Bounds from closed walks for the Hubbard model on the square lattice of staggered dimers at n = 1

Spin-½ electrons move on an infinite two-dimensional lattice with sites A and B in each cell. Each cell's bonds, with the far end's cell offset in brackets, are of three types:
  α (dimers): A–B, with t = 1
  β (between dimers): B–A(1,0), B–A(0,1), with t = 0.7
  γ (between dimers): B–A(1,1), with t = 0.7
Each site has four bonds.

  H = −Σ_bonds t T_ij + Σ_sites U d_i,

with T_ij = Σ_σ (c†_iσ c_jσ + h.c.), n_i = n_i↑ + n_i↓ and d_i = n_i↑ n_i↓. Here U = 8. There is n = 1 electron per site, and e is the ground-state energy per site. What do closed walks prove about e and ⟨d⟩?

Bounds are rounded outwards (lower ones down, upper ones up). Gaps come from the printed bounds, as does the percentage after “at least”, which is rounded down.

The Langer–Mattis bound. The lattice is bipartite, with A on one side and B on the other, so averaging over particle–hole conjugation makes every ⟨n_iσ⟩ = ½. Then b_iσ = (2n_i,−σ − 1)c_iσ has {b, b†} = 1 and ⟨{c, b†}⟩ = 0, so c and b obey Pauli's principle as two orbitals would. Since d = (c†b + b†c)/4 + n_σ/2, H is quadratic in them apart from U/4 per site, and a level ε of the hopping matrix gives the block [[ε, 1], [1, 0]] for each spin. Filling the negative levels gives
  e ≥ 2 − avg √(ε² + 4),
where avg is the mean over that matrix's spectrum. The Fermi sea in a staggered magnetic field ±Δ has ⟨d_i⟩ = ¼ − m_i², m_i being its staggered shift of ⟨n_i↑⟩. With |U|m² ≥ 2Δm − Δ²/|U|,
  e ≤ 2 + Δ²/8 − avg √(ε² + Δ²).

At wave vector k the levels solve ε² − 2.47 − 2.38 cos k₁ − 2.38 cos k₂ − 1.4 cos(k₁ + k₂) − 0.98 cos(k₁ − k₂) = 0. Let w count the walks of j steps to each site, weighted by the product of their t. Then Σw², averaged over the start, is M_2j = avg ε^2j.
  From A (and likewise B), by j:
    1: 1 on B; 0.7 on B(−1,−1), B(−1,0), B(0,−1). Σw² = 2.47.
    2: 2.47 on A; 1.19 on A(−1,0), A(0,−1), A(0,1), A(1,0); 0.7 on A(−1,−1), A(1,1); 0.49 on A(−1,1), A(1,−1). Σw² = 13.2255.
    3: 4.626 on B; 4.095 on B(−1,−1), B(−1,0), B(0,−1); 1.68 on B(0,1), B(1,0); 1.323 on B(−2,−1), B(−1,−2), B(−1,1), B(1,−1); 1.176 on B(−2,0), B(0,−2); 0.7 on B(1,1); 0.49 on B(−2,−2); 0.343 on B(−2,1), B(1,−2). Σw² = 88.084417.
    4: 13.2255 on A; 8.7108 on 4 sites; 6.2902 on A(−1,−1), A(1,1); 5.2528 on A(−1,1), A(1,−1); 2.1021 on 4 sites; 1.666 on 4 sites; 1.1662 on 4 sites; 0.49 on A(−2,−2), A(2,2); 0.2401 on A(−2,2), A(2,−2). Σw² ≈ 647.56.
Carried on to j = 6, this gives M_2 = 2.47, M_4 = 13.2255, M_6 = 88.084417, M_8 ≈ 647.56, M_10 ≈ 5038.3 and M_12 ≈ 40673. Numbers marked ≈ are rounded from exact fractions, which the later steps use.

In x = ε², the square root has negative even derivatives and positive odd ones. So Gauss's quadrature overestimates its mean, and Radau's, with an extra node at x = 0, underestimates it.
  One Gauss node, at M_2: e ≥ 2 − √(2.47 + 4) ≥ −0.5437.
  One Radau node, at M_4/M_2 ≈ 5.3545 with weight M_2²/M_4 ≈ 0.46130, and Δ = 3.7: 2 + 1.71125 − (0.5387) × 3.7 − (0.46130)√(5.3545 + 13.69) gives e ≤ −0.2950.
More nodes are zeros of the orthogonal polynomials P_(j+1) = εP_j − a_j P_(j−1), with a_j = 2.47, 35623/12350, ≈2.4239, ≈2.4082, ≈2.5287, ≈2.2794. An equation with ≈ has rounded coefficients, and the nodes solve the exact one. Each sum is of weight × square root, and its bound is certified from unrounded values.
  Gauss, to M_6: x² − 7.7783x + 5.987 ≈ 0 at 0.86615 and 6.91218; 0.73473 × 2.20594 + 0.26527 × 3.30336 ≈ 2.49705, so e ≥ −0.4971.
  Radau, to M_8, Δ = 3.7: x² − 10.187x + 18.882 ≈ 0 at 2.43625 and 7.75029; 0.36789 × 3.70000 + 0.45710 × 4.01575 + 0.17501 × 4.63037 ≈ 4.00715, so e ≤ −0.2959.
  Gauss, to M_10: x³ − 12.715x² + 38.551x − 15.139 ≈ 0 at 0.45997, 3.97489 and 8.28036; 0.57729 × 2.11186 + 0.30095 × 2.82398 + 0.12176 × 3.50433 ≈ 2.49572, so e ≥ −0.4958.
  Radau, to M_12, Δ = 3.7: x³ − 14.995x² + 61.769x − 58.177 ≈ 0 at 1.33720, 5.06111 and 8.59627; 0.27216 × 3.70000 + 0.41276 × 3.87649 + 0.22360 × 4.33026 + 0.09148 × 4.72083 ≈ 4.00716, so e ≤ −0.2959.
Walks of 16, 24 or 32 steps give −0.4957 ≤ e ≤ −0.2959, in <0.1 s. By Radau's rule the lower formula is at most −0.4956.

Anderson's bound instead spreads one cell of H − μN over equivalent terms of an operator h on the sites A00 B00 A01 B01 A10 A11, numbered from 1, and takes its lowest level over all particle numbers. Sites are named by position, so B10 is site B of cell (1,0). The best weights, at μ = 4, round to
  h = −0.82 T_12 − 0.18 T_34 − 0.76 T_23 − 0.52 T_25 − 0.12 T_46 − 0.7 T_26 + 1.13 d_1 + 12.04 d_2 + 1.58 d_3 + 0.56 d_4 − 0.07 d_5 + 0.76 d_6 − 0.57 n_1 − 6.02 n_2 − 0.79 n_3 − 0.28 n_4 + 0.04 n_5 − 0.38 n_6.
With 0, 1, 2, … electrons the lowest levels are about 0.00, −6.36, −7.73, −8.33, −8.71, −9.000, −8.996, −8.991, −8.70, −8.32, −7.72, −6.36, 0.00. The proved minimum gives e ≥ [−8.9997 + 4 × 2]/2 ≥ −0.4999. A separate certificate, not shown, has less rounded coefficients, and its own minimum over all particle numbers gives −0.4982.
Below, U varies, and the best bounds' gap is relative to |upper bound|.
U | Langer–Mattis | cluster | upper bound | gap
2 | −0.9512 | −1.1477 | −0.8271 | 15%
4 | −0.7380 | −0.8488 | −0.5334 | 38%
8 | −0.4957 | −0.4982 | −0.2959 | 68%
16 | −0.2872 | −0.2389 | −0.1525 | 57%
32 | −0.1514 | −0.1107 | −0.0769 | 44%
The cluster is better at U = 16 and 32. At large U the two formulas tend to −4.94/|U| and −2.47/|U|.

At U = 8, a matrix-product state of bond dimension 120 on independent strips improves the upper bound to −0.3234, so at least 13% of the gap between the two 32-step bounds lies on the upper side. Thus −0.4957 ≤ e ≤ −0.3234. The lower bound comes from walks of 32 steps, by a separate certificate that is not shown. Since e is concave in U with slope ⟨d⟩, the chord to U = 16 gives ⟨d⟩ ≥ (−0.2389 + 0.3234)/8 ≥ 0.010, and that to U = 4 gives ⟨d⟩ ≤ (−0.3234 + 0.7380)/4 ≤ 0.104. Uncertified, the lower formula's slope is 0.043, and the best trial state has 0.035.